CH₃ torsion in 3-fluorotoluene: the A–E splitting

The CH₃ group of 3-fluorotoluene (SMILES Cc1cccc(F)c1) turns about its C–C bond. In cm⁻¹, on 2π-periodic functions,

H = −5.4 d²/dφ² + V, V = 18(1 − cos 3φ)/2 − 14(1 − cos 6φ)/2.

V was fitted to MP2/def2-TZVP energies along a relaxed scan, and F = 5.4 comes from the reduced moment of inertia; the rounded numbers define H.

H mixes the waves exp(imφ) only within a class of m modulo 3. Let E_A and E_E be the lowest levels for m ≡ 0 and m ≡ 1, and bound δ = E_E − E_A. All claims are about this model, not about experiment.

Bounds, including derived ones and any figure marked "at least", are rounded outwards (lower ones down, upper ones up). Widths and ratios come from the printed numbers.

With c = cos 3φ, V = −5 − 9c + 14c² ≥ −6.5. The positive function exp(bc) has local energy Hψ/ψ = V + 48.6(bc − b²(1 − c²)). At b = 0.09 that is −5.39366 − 4.626c + 14.39366c², least at c = 0.161, so by Barta's inequality both levels are at least −5.77.

In plane waves the diagonal is 5.4m² + 2, and m is coupled to m ± 3 by −4.5 and to m ± 6 by 3.5. For E_E keep the 3 waves m = −2, 1, 4, whose diagonal entries are 23.6, 7.4, 88.4. The lowest eigenvector of this block is about (0.241, 0.970, 0.043), and gives E_E ≤ 6.0850.

Since V ≥ −6.5 and E_E ≤ 6.1, on the omitted waves H − E_E is at least the diagonal matrix 5.4m² − 12.6, which is 122.4 at m = −5, 252 at m = 7, 333 at m = −8 and 527.4 at m = 10, and larger beyond. Eliminating them (a Schur complement) therefore takes at most Σₘ H_am H_mb/(5.4m² − 12.6) from the block, as a matrix in a and b. The corners lose 4.5²/122.4 + 3.5²/333 = 0.20223 at m = −2 and 4.5²/252 + 3.5²/527.4 = 0.10358 at m = 4; the off-diagonal entries beside them lose −0.129 and −0.0625, and the diagonal loses 0.149 at m = 1. With 5.9979 subtracted from its diagonal, the lowered block has the positive pivots 17.40, 0.1552, 0.023. So E_E ≥ 5.9979.

Keeping more waves of least |m| in each class gives:

waves | E_A | E_E | δ | width/final δ | time
1 | [0.8, 2.0] | [4.3, 7.5] | [2.3, 6.7] | 0.90 | 2 ms
3 | [1.130, 1.234] | [5.9979, 6.0850] | [4.76, 4.96] | 0.041 | 7 ms
5 | [1.13496, 1.13559] | [6.0017, 6.0044] | [4.8661, 4.8695] | 0.00070 | 20 ms
7 | [1.134979, 1.134987] | [6.001821, 6.001828] | [4.866834, 4.866849] | 3.1×10⁻⁶ | 30 ms

Barta's bound misses E_A by 6.9, or 1.4 times δ, and the Schur bound overtakes it with 1 wave. The two levels' brackets separate with 1 wave. For 3-fluorotoluene the splitting is 145.90 to 145.91 GHz, 0.901 of the free rotor's value 5.4 cm⁻¹.

Changing one thing at a time:

change | waves | E_A | δ | lower end/4.866834
CD₃ (F = 2.76) | 7 | [0.48101, 0.48105] | [2.014, 2.015] | 0.414
CT₃ (F = 1.88) | 9 | [−0.011061, −0.011058] | [1.089, 1.090] | 0.224
cos 6φ term dropped | 5 | [8.1787, 8.1788] | [4.81489, 4.81491] | 0.989
coefficient 18 lowered to 15 | 7 | [−0.14106, −0.14104] | [5.012, 5.013] | 1.03
coefficient 18 raised to 21 | 7 | [2.3723, 2.3724] | [4.705, 4.706] | 0.967

Second-order perturbation theory in the coupling 4.5 gives 5.4 − (4.5²/5.4)(1/3 + 1/15 − 2/9) = 4.7333 without the term in cos 6φ, which is too low by at least 0.081.

Gaps and ratios use the printed bounds unless stated. Intermediate decimals and uncertified values are each rounded from full precision. The final splitting is the row with 7 waves.